Josephson array at offset charge 1/2 on the square–octagon lattice: moment bootstrap

On the infinite square–octagon lattice (the 4.8.8 tiling, whose squares are joined by link bonds), each site has a phase θ and an integer charge n = −i∂/∂θ. A site has 2 square bonds and 1 link bond. With ν = n − 1/2 and θ_ij = θ_i − θ_j,
H = ½ Σ ν_i² − (1/8) Σ_square cos θ_ij − (1/16) Σ_link cos θ_ij.
Bound the ground-state energy per site, e.

Bounds and proved ranges are rounded outwards (lower ends down, upper ends up). Gaps come from the rounded bounds.

A first lower bound is an uncertainty relation. Let C + iS = (1/8) Σ_square exp i(θ − θ_j) + (1/16) exp i(θ − θ_link) around a site, so that C² + S² ≤ 25/256. For A = ν − i(0.8)S, A†A ≥ 0 reads ν² ≥ 0.8C − 0.64S². A site's energy is at least ½ν² − ½C ≥ 0.32C² − 0.1C − 1/32, so e ≥ −5/128. Using instead ν² ≥ 1/4 and C ≤ 5/16 gives −1/32.

Trial states give the upper bounds 0.0795 from a mean-field product with ⟨n⟩ = 0.50 and |⟨exp iθ⟩| = 0.58; 0.0726 from a product of clusters of 4 sites.

The bootstrap works with the moments of a large periodic lattice's ground state, which stays a ground state when averaged over the space group, complex conjugation, the global phase and (θ, ν) → (−θ, −ν). Let 1 be a neighbour of site 0 across a square bond and 2 be a neighbour across a link bond, with a prime for another such neighbour, and average over the choices. Products are Weyl-ordered. Then
e = ½⟨ν²⟩ − (1/8)⟨cos(θ₀ − θ₁)⟩ − (1/32)⟨cos(θ₀ − θ₂)⟩.
Minimizing this under constraints that the ground state obeys gives a lower bound. For any operators O, the matrix ⟨O†O′⟩ is positive (positivity), and ⟨[H, O]⟩ = 0 (stationarity). As no O can lower the energy, the matrix G(O, O′) = ½⟨O†[H, O′] + O′†[H, O]⟩ is positive too (stability). For example,
⟨[H, ν₀ exp i(θ₀ − θ₁)]⟩ = −1/16 − (1/16)⟨cos(θ₁ − θ₁′)⟩ − (1/32)⟨cos(θ₁ − θ₂)⟩ − ⟨ν₀ν₁ cos(θ₀ − θ₁)⟩ + ⟨ν₀² cos(θ₀ − θ₁)⟩ + (1/16)⟨cos(2θ₀ − 2θ₁)⟩ + (1/16)⟨cos(2θ₀ − θ₁ − θ₁′)⟩ + (1/32)⟨cos(2θ₀ − θ₁ − θ₂)⟩ = 0
⟨[H, ν₀ exp i(θ₀ − θ₂)]⟩ = −1/32 − (1/8)⟨cos(θ₁ − θ₂)⟩ − ⟨ν₀ν₂ cos(θ₀ − θ₂)⟩ + ⟨ν₀² cos(θ₀ − θ₂)⟩ + (1/32)⟨cos(2θ₀ − 2θ₂)⟩ + (1/8)⟨cos(2θ₀ − θ₁ − θ₂)⟩ = 0
G(ν, ν) = (1/8)⟨cos(θ₀ − θ₁)⟩ + (1/32)⟨cos(θ₀ − θ₂)⟩
G(exp(iθ), exp(iθ)) = 1/2
G(ν exp(iθ), ν exp(iθ)) = 1/8 + (3/2)⟨ν²⟩ + (1/8)⟨cos(θ₀ − θ₁)⟩ + (1/32)⟨cos(θ₀ − θ₂)⟩
G(exp(iθ), ν exp(iθ)) = 1/4 + ⟨ν²⟩

The first rung is positivity for the operators 1, ν₀, and ν_j and exp ±iθ_0j for the 3 neighbours j of site 0. Later rungs add stationarity and stability, which grow with the moments in use, and these groups of operators (not counting any that the first rung has):
phases (28 operators): exp iθ within four steps
far (43 operators): ν and exp iθ_ij on bonds with an end within two steps
two-step (16 operators): exp iθ_ik for two-step paths ijk that contain site 0
doubles (24 operators): exp 2iθ_ij on bonds at site 0, and exp ±i(θ_ji + θ_jk) for paths ijk that contain site 0
kicks (20 operators): exp iθ_i times 1, ν_i, ν_j or exp iθ_ij on the same bonds
currents (12 operators): ν_i exp ±iθ_ij there
integers: ⟨O†N(N − 1)O′⟩ is positive for phase factors O, as N = n₀ or n₀ + n_j is a whole number
Each dual certificate is checked in interval arithmetic. Its residual is controlled by a priori bounds from ⟨ν²⟩ ≤ 0.57, which holds because e is at most the energy of n = 0.

Each row keeps the earlier constraints. Where there was a choice, the first column shows the gap that each candidate would leave, and the best was taken. Gaps to 0.0726 are relative to the best trial state's gain over the state n = 0, which is 1/8 − 0.0726 = 0.0524.
gap if added | added | moments | largest matrix | e ≥ | gap | seconds (other candidates excluded)
– | first rung | 13 | 11 | −0.0288 | 194% | 0.01
phases 194%, far 188%, two-step 179%, doubles 172%, kicks 162%, currents 163%, integers 89%, stationarity 194%, stability 194% | integers | 57 | 11 | 0.0260 | 89% | 0.02
phases 89%, far 81%, two-step 77%, doubles 68%, kicks 37%, currents 37%, stationarity 88%, stability 89% | currents | 64 | 23 | 0.0533 | 37% | 0.03
phases 31%, far 29%, two-step 23%, doubles 32%, kicks 31%, stationarity 37%, stability 35% | two-step | 160 | 39 | 0.0607 | 23% | 0.07
phases 23%, far 21%, doubles 22%, kicks 23%, stationarity 23%, stability 23% | far | 314 | 82 | 0.0615 | 21% | 0.2
phases 21%, doubles 20%, kicks 21%, stationarity 20%, stability 21% | doubles | 513 | 106 | 0.0621 | 20% | 0.4
phases 20%, kicks 20%, stationarity 19%, stability 19% | stationarity | 513 | 106 | 0.0627 | 19% | 0.5
phases 19%, kicks 19%, stability 18% | stability | 729 | 106 | 0.0630 | 18% | 1
phases 18%, kicks 18% | kicks | 729 | 106 | 0.0631 | 18% | 0.9
– | phases | 1003 | 106 | 0.0633 | 18% | 1
The last rung has 137 stationarity equations. Its gap is 156% without integers, 19% without currents and still 18% without any one of kicks, two-step, doubles, phases, far, stability or stationarity.

Some optimal moments of the first and last rungs follow. They are uncertified, and quantities at an optimum use their unrounded values. Extremizing a moment on the last rung, with the energy held below the best trial state's, proves a range for it. A dash marks a first-rung moment that isn't in e.
moment | first rung | last rung | proved range
⟨ν²⟩ | 0.046 | 0.261 | 0.253 to 0.288
⟨cos(θ₀ − θ₁)⟩ | 0.33 | 0.44 | 0.32 to 0.48
⟨cos(θ₀ − θ₂)⟩ | 0.32 | 0.37 | 0.007 to 0.49
⟨ν₀ν₁⟩ | – | −0.08 | −0.17 to 0.06
⟨cos(2θ₀ − 2θ₁)⟩ | – | 0.01 | −0.03 to 0.08
At the last optimum, G(exp(iθ), ν exp(iθ))² ≤ G(exp(iθ), exp(iθ)) G(ν exp(iθ), ν exp(iθ)) reads 0.511² ≤ 0.500 × 0.583. In all, 0.0633 ≤ e ≤ 0.0726.

With integers, currents, two-step, far and doubles added, at other Josephson couplings:
factor | e ≥ | trial state's e | ⟨ν²⟩
1/4 | 0.1103 | 0.1133 | 0.249 to 0.261
1/2 | 0.0950 | 0.1006 | 0.249 to 0.276
2 | −0.012 | 0.007 | 0.25 to 0.40
4 | −0.184 | −0.153 | 0.26 to 0.57